Relaxation rate of a birth–death process with pairwise autocatalysis

A count n = 0, 1, 2, … rises by one at rate b(n) = 0.5 + 0.5n + n(n − 1) (inflow + division + pairwise autocatalysis) and falls by one at rate d(n) = 0.1n(n − 1)(n − 2) + 3 min(n, 3) (three-body loss + service). Bound the generator's gap Δ, with no cut-off on n.

Bounds are rounded outwards (lower ones down, upper ones up), and the constant B in Hardy's inequality is rounded up. Percentages come from the printed bounds.

For any observable f, the differences f(n+1) − f(n) decay under a tridiagonal matrix whose row n is −d(n), a(n) = b(n) + d(n+1), −b(n+1). Constants drop out, so its lowest level is Δ. A positive trial vector with successive ratios v(n) gives Chen's Barta-type bound Δ ≥ inf κ(n), κ = a(n) − d(n)/v(n−1) − b(n+1)v(n).
With v = 1, κ = 0.3n² − 2.3n − 0.5 for n ≥ 3, and runs 2.5, 0.5, −0.9, −4.7, −4.9, −4.5, −3.5, …. Its least value is at n = 4, and gives no bound.

From π(n+1)/π(n) = b(n)/d(n+1), the equilibrium π runs 0.775, 0.129, 0.022, 0.0079, 0.0055, 0.0053, 0.0058, 0.0065, 0.0070, 0.0072, 0.0068, 0.0060, 0.0050, 0.0038, 0.0027, …, with median 0 and peaks at 0 and 9. Hardy's inequality gives Δ ≥ 1/(4B), where B is the largest product of a tail's probability and the resistance Σ1/(πb) between it and the median. From the unrounded π, the largest is 0.0553 × 60.2 for n ≥ 6. So Δ ≥ 1/(4 × 3.33) ≥ 0.0750.

To force κ ≥ x, take p(n) = b(n+1)v(n) from the pivots p(n) = a(n) − x − b(n)d(n)/p(n−1):
n | b | d | a | p at x = 0.257, rounded down | at 0.258, up
0 | 0.5 | 0 | 3.5 | 3.243 | 3.242
1 | 1 | 3 | 7 | 5.8179 | 5.8167
2 | 3.5 | 6 | 13.1 | 9.2334 | 9.2318
3 | 8 | 9.6 | 19.4 | 10.825 | 10.823
4 | 14.5 | 11.4 | 29.5 | 13.972 | 13.969
5 | 23 | 15 | 44 | 19.05 | 19.045
6 | 33.5 | 21 | 63.5 | 26.313 | 26.304
7 | 46 | 30 | 88.6 | 35.897 | 35.879
8 | 60.5 | 42.6 | 119.9 | 47.845 | 47.809
9 | 77 | 59.4 | 158 | 62.146 | 62.074
10 | 95.5 | 81 | 203.5 | 78.769 | 78.625
11 | 116 | 108 | 257 | 97.695 | 97.404
12 | 138.5 | 141 | 319.1 | 118.95 | 118.36
13 | 163 | 180.6 | 390.4 | 142.66 | 141.43
14 | 189.5 | 227.4 | 471.5 | 169.18 | 166.56
15 | 218 | 282 | 563 | 199.36 | 193.65
16 | 248.5 | 345 | 665.5 | 235.2 | 222.53
17 | 281 | 417 | 779.6 | 281.14 | 252.78
18 | 315.5 | 498.6 | 905.9 | 346.1 | 283.33
19 | 352 | 590.4 | 1045 | 444.27 | 311.25
20 | 390.5 | 693 | 1197.5 | – | 327.8
21 | 431 | 807 | 1364 | – | 302.68
22 | 473.5 | 933 | 1545.1 | – | 85.296
23 | 518 | 1071.6 | 1741.4 | – | −4766.6
As p(19) ≥ b(20), continue with v = 1. Then κ(20 + j) − 0.257 ≥ 0.3j² + 9.7j + 73.243 ≥ 0, so Δ ≥ 0.257. The pivot −4766.6 shows that a finite block has a level at or below 0.258, so Δ ≤ 0.258.

The same two tests, with x optimized:
pivots kept | tail v | Δ ≥ | Δ ≤ | width over the best upper bound | seconds
4 | 1 | none | 1.96 | – | 0.03
7 | 1 | none | 0.795 | – | 0.04
11 | 1 | none | 0.349 | – | 0.03
15 | 1 | 0.243 | 0.270 | 10% | 0.05
19 | 1 | 0.25733 | 0.25866 | 0.52% | 0.04
22 | 1 | 0.257774 | 0.257880 | 0.041% | 0.05
26 | 1 | 0.257802 | 0.257805 | 0.0012% | 0.04

So 0.257802 ≤ Δ ≤ 0.257805, a width of 0.0012% of the upper bound. Hardy reaches 29% of that bound. The test function n has ⟨b⟩/Var n ≈ 6.66/5.92, about 4.36 times that bound (uncertified).